Two qubits with XY exchange, and one mode with transverse coupling

With Pauli matrices X, Y, Z and an untruncated oscillator a, in units of a's quantum,
H = Z₁ + 2Z₂ + X₁X₂ + Y₁Y₂ + a†a + (X₁ + X₂)(a + a†).
Bound the ground energy E from below, by sums of squares and by constraints on the ground state's moments.

Bounds are rounded outwards (lower ones down, upper ones up). Gaps and percentages come from the printed numbers, unless stated otherwise.

H is real and commutes with Z₁Z₂(−1)^(a†a). A Ritz state with up to 20 quanta gives E ≤ −3.96764312, which is S ≈ 0.968 below the uncoupled level at −3.000. Dropping the square A†A with A = X₁ + X₂ + a leaves −2 + Z₁ + 2Z₂ − X₁X₂ + Y₁Y₂, so E ≥ −5.6056, a gap of 1.7 S.

Any other squares A†A may be dropped too, if what remains acts on the qubits alone. Letting A combine a, a† and qubit operators of the same symmetry gives −4.1856, closing 87% of that gap. Further terms in A, the best pair first, with the runners-up in brackets:
Z₁a and Z₁a†: −4.0612, 94% closed (in their place, the pair with Z₁Z₂a would reach about −4.0720 and that with X₁X₂a −4.0778).
X₁X₂a and X₁X₂a†: −4.0074, 98% closed (in their place, the pair with iY₁X₂a would reach about −4.0074 and that with Z₂a −4.0462).

Pruned and rounded, such a certificate is H = R + Σ Qᵢⱼvᵢ†vⱼ, with Q positive semidefinite and given by its lower triangle:
v = (X₁, iY₁, X₂, iY₂, Z₁X₂, iZ₁Y₂, a, a†, Z₁a, Z₁a†),
Q = [0.701; −0.326, 0.701; 0.304, −0.376, 0.851; −0.18, 0.304, −0.483, 0.305; −0.376, 0.304, 0.291, −0.057, 0.851; 0.304, −0.18, −0.057, −0.027, −0.483, 0.305; 0.449, −0.105, 0.321, −0.13, 0.036, 0.051, 0.419; 0.051, −0.105, 0.179, −0.13, −0.036, 0.051, 0, 0.081; −0.105, 0.449, 0.036, 0.051, 0.321, −0.13, 0.057, 0, 0.419; −0.105, 0.051, −0.036, 0.051, 0.179, −0.13, 0, −0.057, 0, 0.081].
Expanding reproduces H's terms with oscillators, here up to adjoints:
X₁a: 0.449 + 0.051 + 0.449 + 0.051 = 1
X₂a: 0.321 + 0.179 + 0.321 + 0.179 = 1
a†a: 0.419 + 0.081 + 0.419 + 0.081 = 1
iY₁a: 0.105 − 0.105 + 0.105 − 0.105 = 0
iY₂a: 0.13 − 0.13 + 0.13 − 0.13 = 0
Z₁X₂a: 0.036 − 0.036 + 0.036 − 0.036 = 0
iZ₁Y₂a: −0.051 + 0.051 − 0.051 + 0.051 = 0
Z₁a†a: 2·0.057 − 2·0.057 = 0
What remains is R = −3.876 − 0.066Z₁ + 0.068Z₂ − 0.216(X₁X₂ + Y₁Y₂) − 0.228Z₁Z₂, whose lowest eigenvalue gives E ≥ −4.106. This short version closes 92% of the first gap.

Allowing every A that is linear in the oscillator is the same as minimizing ⟨H⟩ over moments of degree 2 with all ⟨A†A⟩ ≥ 0, and gives −4.0036. An eigenstate also has ⟨[H, O]⟩ = 0, which that optimum violates. Of the most violated cases, these four gain most, with shares from unrounded bounds:
[H, X₁Z₂a] = −Z₂ − iX₁Y₂ − 2iY₂a − X₁Z₂a + 2iY₁Z₂a − 2i(X₁Y₂a² + X₁Y₂a†a) has the mean −0.60. Imposed alone, it closes 49% of what is left.
[H, X₁a] = −1 − X₁X₂ − X₁a + 2iY₁a − 2iZ₁Y₂a has the mean 0.15. Imposed alone, it closes 42% of what is left.
[H, X₁X₂a²] = −2(X₁a + X₂a) − 2X₁X₂a² + 4iX₁Y₂a² + 2iY₁X₂a² has the mean 1.5. Imposed alone, it closes 41% of what is left.
[H, Z₁X₂a] = −Z₁ − iY₁X₂ − 2iY₁a − Z₁X₂a + 4iZ₁Y₂a − 2i(Y₁X₂a² + Y₁X₂a†a) has the mean −0.58. Imposed alone, it closes 40% of what is left.
A ground state has ⟨O†[H, O]⟩ ≥ 0 as well, since O cannot lower its energy. One case limits the fourth moment:
O = a²: ⟨2(X₁a†²a + X₂a†²a) + 2a†²a²⟩ ≤ 0.

In the table O runs over the products whose commutator fits the degree, and ⟨Oᵢ†[H, Oⱼ]⟩ is a positive matrix.
constraints | moments | lower bound | gap/S | time
degree 2: squares | 27 | −4.0036 | 0.037 | 20 ms
and [H, O] | 27 | −3.9694 | 0.0018 | 20 ms
and O†[H, O] | 27 | −3.9691 | 0.0015 | 40 ms
degree 4: squares alone | 65 | −4.0036 | 0.037 | 50 ms
and O†[H, O] for O = a² | 65 | −3.9798 | 0.013 | 40 ms
and [H, O] | 65 | −3.96839 | 7.7e-4 | 40 ms
and O†[H, O] | 65 | −3.96764315* | 3.1e-8 | 0.2 s
*Proved, but the solver was too inaccurate to tell whether these constraints give more.
Squares of degree 4 alone gain nothing, as their quartic terms cannot cancel. The solver's residuals are bounded with the ground state's ‖aᵏψ‖ ≤ 2ᵏ, which follows from taking those powers for O. Maximizing ⟨H⟩ under the last row's constraints gives E ≤ −3.96690 with no trial state.

With ⟨H⟩ held below the Ritz bound, the sixth row encloses these moments of the equal mixture of ground states:
moment | first row's optimum (uncertified) | proved
⟨Z₁⟩ | −0.425 | [−0.43, −0.41]
⟨Z₂⟩ | −0.653 | [−0.692, −0.683]
⟨X₁X₂⟩ | 0.720 | [0.64, 0.66]
⟨Y₁Y₂⟩ | −0.145 | [−0.104, −0.101]
⟨X₁a⟩ | −1.475 | [−1.43, −1.39]
⟨X₂a⟩ | −1.228 | [−1.16, −1.13]
⟨a²⟩ | 2.703 | [2.52, 2.59]
⟨a†a⟩ | 2.558 | [2.33, 2.42]